Ground-state positivity for a compass model in a field on a triangle

Each site has a spin ½ with Pauli matrices X, Y, Z, and a string is a product of these. Without a trial state, bound ⟨O⟩ from below in every ground state, for
  (a) H = −2Z₁Z₂ − 2X₁X₃ − 2Y₂Y₃ − Y₁ − Y₂ − Y₃
    O = Z₁Z₂
  (b) H = Z₁Z₂ + X₁X₃ + Y₂Y₃ − Z₁ − Z₂ − Z₃
    O = −X₁X₃

Lower bounds are rounded down. Percentages come from the rounded numbers as printed.

(a) No operator A can lower a ground state's energy E₀, so ⟨A†[H, A]⟩ = ⟨A†(H − E₀)A⟩ ≥ 0. Write Re for the Hermitian part. Squares have nonnegative means in any state. A commutator with H has mean 0 in any eigenstate. Take
  A₁ = 5Y₂ − 2iZ₁X₂
    [H, A₁] = 20iZ₁X₂ − 8Y₂ + 8Y₁X₂X₃ + 8Z₁Z₂Y₃ − 4X₁X₂ + 4Z₁Z₂
    Re(A₁†[H, A₁]) = −80 + 116Z₁Z₂ + 16X₁X₃ + 16Y₂Y₃ + 8Y₁ + 8Y₂
  A₂ = 6Z₁Z₂ − 3Y₂ − 4iY₁Z₂X₃ + 4iZ₁X₂Y₃ + 2iX₁Z₂
    A₂†A₂ = 81 − 48X₁X₃ − 48Y₂Y₃ − 24Y₁ − 24Y₁X₂X₃ − 24Z₁Z₂Y₃ + 12X₁X₂ + 16Y₁Y₂Y₃
  i[H, Z₁X₂]/2 = 2Y₂ − 2Y₁X₂X₃ − 2Z₁Z₂Y₃ + X₁X₂ − Z₁Z₂, whose mean is 0
Let W = 3Re(A₁†[H, A₁]) + A₂†A₂ − 12(i[H, Z₁X₂]/2), and compare it with O term by term:
operator | coefficient in W | in 360·O
Z₁Z₂ | 3·116 − 12·(−1) = 360 | 360
X₁X₃ | 3·16 − 48 = 0 | 0
Y₂Y₃ | 3·16 − 48 = 0 | 0
Y₁ | 3·8 − 24 = 0 | 0
Y₂ | 3·8 − 12·2 = 0 | 0
Y₁X₂X₃ | −24 − 12·(−2) = 0 | 0
Z₁Z₂Y₃ | −24 − 12·(−2) = 0 | 0
X₁X₂ | 12 − 12 = 0 | 0
Y₁Y₂Y₃ | 16 | 0
1 | 3·(−80) + 81 = −159 | 0
So 360·O = W + 159 − 16Y₁Y₂Y₃. As ⟨W⟩ ≥ 0 and no string's mean exceeds 1 in size, ⟨O⟩ ≥ (159 − 16)/360 = 143/360 ≥ 0.3972.

Numerically (uncertified) the mean is 0.408, of which the bound proves 97%.

(b) Take
  A₁ = 7Z₁ + 2iY₁X₃
    [H, A₁] = 4X₁Z₂X₃ − 14iY₁X₃ − 4Z₁ + 4Y₁Y₂Z₃ − 4X₁X₃ + 4Y₁Y₃
    Re(A₁†[H, A₁]) = −56 − 8Z₁Z₂ − 106X₁X₃ − 8Y₂Y₃ + 8Z₁ + 8Z₃
  A₂ = 6 + 3Z₁Z₂ + 3Y₂Y₃ − 3Z₃ − iY₁X₃
    A₂†A₂ = 64 + 36Z₁Z₂ + 36Y₂Y₃ − 36Z₃ − 18Z₁Z₂Z₃ − 6X₁Z₂X₃ − 6Y₁Y₂Z₃ − 6Y₁Y₃
  i[H, Y₁X₃]/2 = X₁Z₂X₃ − Z₁ + Y₁Y₂Z₃ − X₁X₃ + Y₁Y₃, whose mean is 0
Let W = 9Re(A₁†[H, A₁]) + 2A₂†A₂ + 12(i[H, Y₁X₃]/2):
operator | in W | in 966·O
X₁X₃ | 9·(−106) + 12·(−1) = −966 | −966
Z₁Z₂ | 9·(−8) + 2·36 = 0 | 0
Y₂Y₃ | 9·(−8) + 2·36 = 0 | 0
Z₁ | 9·8 + 12·(−1) = 60 | 0
Z₃ | 9·8 + 2·(−36) = 0 | 0
Z₁Z₂Z₃ | 2·(−18) = −36 | 0
X₁Z₂X₃ | 2·(−6) + 12 = 0 | 0
Y₁Y₂Z₃ | 2·(−6) + 12 = 0 | 0
Y₁Y₃ | 2·(−6) + 12 = 0 | 0
1 | 9·(−56) + 2·64 = −376 | 0
So 966·O = W + 376 − 60Z₁ + 36Z₁Z₂Z₃. Thus ⟨O⟩ ≥ (376 − 60 − 36)/966 = 20/69 ≥ 0.2898.

Numerically the least mean is 0.577, of which the bound proves 50%.